Free energy of a five-colour vertex model on the square lattice

Each edge of the infinite square lattice has one of the colours a, b, c, d, e. Counting the distinct colours on its four edges, a vertex has Boltzmann weight 2 with two colours; 1 with three colours; and is otherwise forbidden. Bound κ = lim Z^(1/N), where Z sums these weights on a rectangle of N vertices, with the outgoing edges free. The free energy per vertex is −kT ln κ.

Bounds are rounded outwards (lower ones down, upper ones up), and the gaps between them come from the printed numbers.

Let λₙ and μₙ be the growth factors of Z per row on an open strip and on a cylinder, with rows of n vertices. Building Z column by column instead uses a matrix S that is symmetric, because the weights are mirror symmetric. Rayleigh's principle for S, with half of a strip as trial vector, gives κ^(n−m) ≥ λₙ/λₘ for even m < n, and tr Sⁿ gives κⁿ ≤ μₙ for even n (Calkin–Wilf).

Each growth factor is the top eigenvalue of a transfer matrix T, in which a row stands for the n edges that lead to the next. Rows equivalent under spatial symmetry or any permutation of the states form one class. Entry (i, j) sums the weights of all rows of class j that can follow one of class i. Rows that are forbidden, or that nothing can follow, are left out.

With no vertices a row is one free edge, so λ₀ = 5.
Strip of 1, on a alone: λ₁ = 128.
Strip of 2, on aa, ab: T = [760 2652; 663 2580], so λ₂ = 1670 + 26√3826 ≈ 3278.2.
Cylinder of 2, joined both ways round, on aa, ab: T = [184 576; 144 519], so μ₂ = (703 + √444001)/2 ≈ 684.67.
Strip of 3, on aaa, aab, aba, abc: T = [4560 31144 14352 40536; 3893 29116 13468 40059; 3588 26936 13773 38352; 3378 26706 12784 39105] maps (21, 20, 19, 19) to (1761512, 1681086, 1604443, 1590949), so 1590949/19 ≤ λ₃ ≤ 1604443/19. Numerically, λ₃ ≈ 83960.
Cylinder of 3, on aaa, aab, abc: T = [996 9696 8220; 808 8681 7872; 685 7872 7605] maps (47, 43, 40) to (792540, 726139, 674891), so 792540/47 ≤ μ₃ ≤ 726139/43. Numerically, μ₃ ≈ 16879.

Each eigenvalue lies between a Rayleigh quotient and the largest ratio (Tv)ᵢ/vᵢ of a positive vector (Collatz–Wielandt), and what follows uses those enclosures unrounded, or the exact values. The table takes the best m, and gives the least gap so far in ln κ over the estimated entropy, Δ ≈ 2.94 per vertex. The times at n = 3 and 5 include finding μₙ.
n | m | κ ≥ | κ ≤ | gap/Δ | time
1 | 0 | 25.6000 | – | – | <0.01 s
2 | 0 | 25.6055 | 26.1662 | 0.74% | <0.01 s
3 | 2 | 25.6112 | – | 0.73% | 0.01 s
4 | 2 | 25.6113 | 25.6147 | 0.0045% | 0.05 s
5 | 4 | 25.6113 | – | 0.0045% | 0.3 s
6 | 4 | 25.611301 | 25.611332 | 4.1×10⁻⁵% | 2 s
7 | 6 | 25.611301 | – | 4.1×10⁻⁵% | 2 s
8 | 6 | 25.61130193 | 25.61130224 | 4.1×10⁻⁷% | 64 s

Altogether 3.243033735 ≤ ln κ ≤ 3.243033748. With all weights raised to the powers 1 ∓ 0.0005, μ₈ gives κ ≤ 25.60740702 and κ ≤ 25.61519881. As ln κ is convex in that power, chords to κ ≥ 25.61130193 bound its slope, the mean log weight per vertex: 0.30417 ≤ ⟨ln w⟩ ≤ 0.30429. So the entropy has 2.93874 ≤ ln κ − ⟨ln w⟩ ≤ 2.93887.